Inner projections for two particles on a 4-sphere, with Rydberg-dressed repulsion

Two spin-½ fermions on the surface of a 4-sphere in ℝ⁵ have H = −½(∇₁² + ∇₂²) + V, with V = 10/(1 + r⁶) along the chord r, for unit radius. E is the lowest level of symmetry ¹Fᵉ, whose states are functions of r times (ζ₁z₂ − ζ₂z₁)(ζ₁² − ζ₂²), with ζ = x + iy.

Bounds are rounded outwards (lower ones down, upper ones up). Gaps come from the printed numbers.

Write the state as f(r) times the free state with orbital momenta 1 and 3. On f, H = 11 + K + V, and means ⟨…⟩ have the weight r⁷(4 − r²)³ on [0, 2]. Here Krᵏ = ¼k(k + 14) rᵏ − k(k + 6) rᵏ⁻², so Kr² = −16 + 8r² and Kr³ = −27r + (51/4)r³. Its levels are 0, 8, 18, … ⟨Krᵏ⟩ = 0 and ⟨r⟩ = 1792/1287 give ⟨r²⟩ = 2, ⟨r³⟩ = 7168/2431, ⟨r⁴⟩ = 40/9, ⟨r⁵⟩ = 28672/4199, ⟨r⁶⟩ = 32/3, ⟨r⁷⟩ = 16384/969, ⟨r⁸⟩ = 896/33, ⟨r⁹⟩ = 327680/7429, ⟨r¹⁰⟩ = 7168/99, ⟨r¹¹⟩ = 262144/2185 and ⟨r¹²⟩ = 28672/143.

Schwarz's inequality gives V ≥ |g⟩⟨g|/⟨g²/V⟩ for any g. Choosing g = (K − ε)f makes this weaker repulsion solvable: it lifts as many of K's levels above ε as the quadratic form G = ⟨fg⟩ + ⟨g²/V⟩ has negative directions. Try f = 1, with Kf = 0 and 1/V = (1 + r⁶)/10:
⟨(1 + r⁶)f²⟩ = ⟨1 + r⁶⟩ = 1 + 32/3 = 35/3.
So G = (7/6)ε² − ε, negative from 0 to 0.857. Hence E − 11 ≥ 0.857.

At ε = 1.509, one level must be lifted:
f = 1 + 1.74r² − 0.491r³
g = −29.349 + 13.257r + 11.29434r² − 5.519331r³
⟨fg⟩ ≈ ⟨−29.349 + 13.257r − 39.77292r² + 31.958208r³ + 13.142965r⁴ − 15.149157r⁵ + 2.7099915r⁶⟩ ≈ −12.3277
⟨g²/V⟩ ≈ ⟨86.13638 − 77.815939r − 48.720712r² + 62.343182r³ − 1.8777426r⁴ − 12.46744r⁵ + 89.182682r⁶ − 77.815939r⁷ − 48.720712r⁸ + 62.343182r⁹ − 1.8777426r¹⁰ − 12.46744r¹¹ + 3.0463015r¹²⟩ ≈ 12.3210.
G ≈ −0.0067 < 0, so E − 11 ≥ 1.509. Bazley's projection on 1, 2, 4, 8 and 16 of K's eigenfunctions gives 0.857, 1.388, 1.5125, 1.514946 and 1.514976844.

Building f from the first n of 1, r², r³, …, with Rayleigh–Ritz in the same, encloses E − 11. Gaps are relative to V's shift of this level, about 1.51.
n | lower | upper | gap | time
2 | 1.38 | 1.53 | 9.9% | 9 ms
3 | 1.5097 | 1.5154 | 0.38% | 0.17 s
4 | 1.5105 | 1.5153 | 0.32% | 90 ms
6 | 1.51473 | 1.51499 | 0.017% | 20 ms
8 | 1.514960 | 1.514978 | 0.0012% | 40 ms
12 | 1.51497654 | 1.51497686 | 2.1×10⁻⁵% | 80 ms
16 | 1.5149768414 | 1.5149768504 | 6.0×10⁻⁷% | 0.14 s
So, with Bazley's lower bound, 12.514976844 ≤ E ≤ 12.5149768504.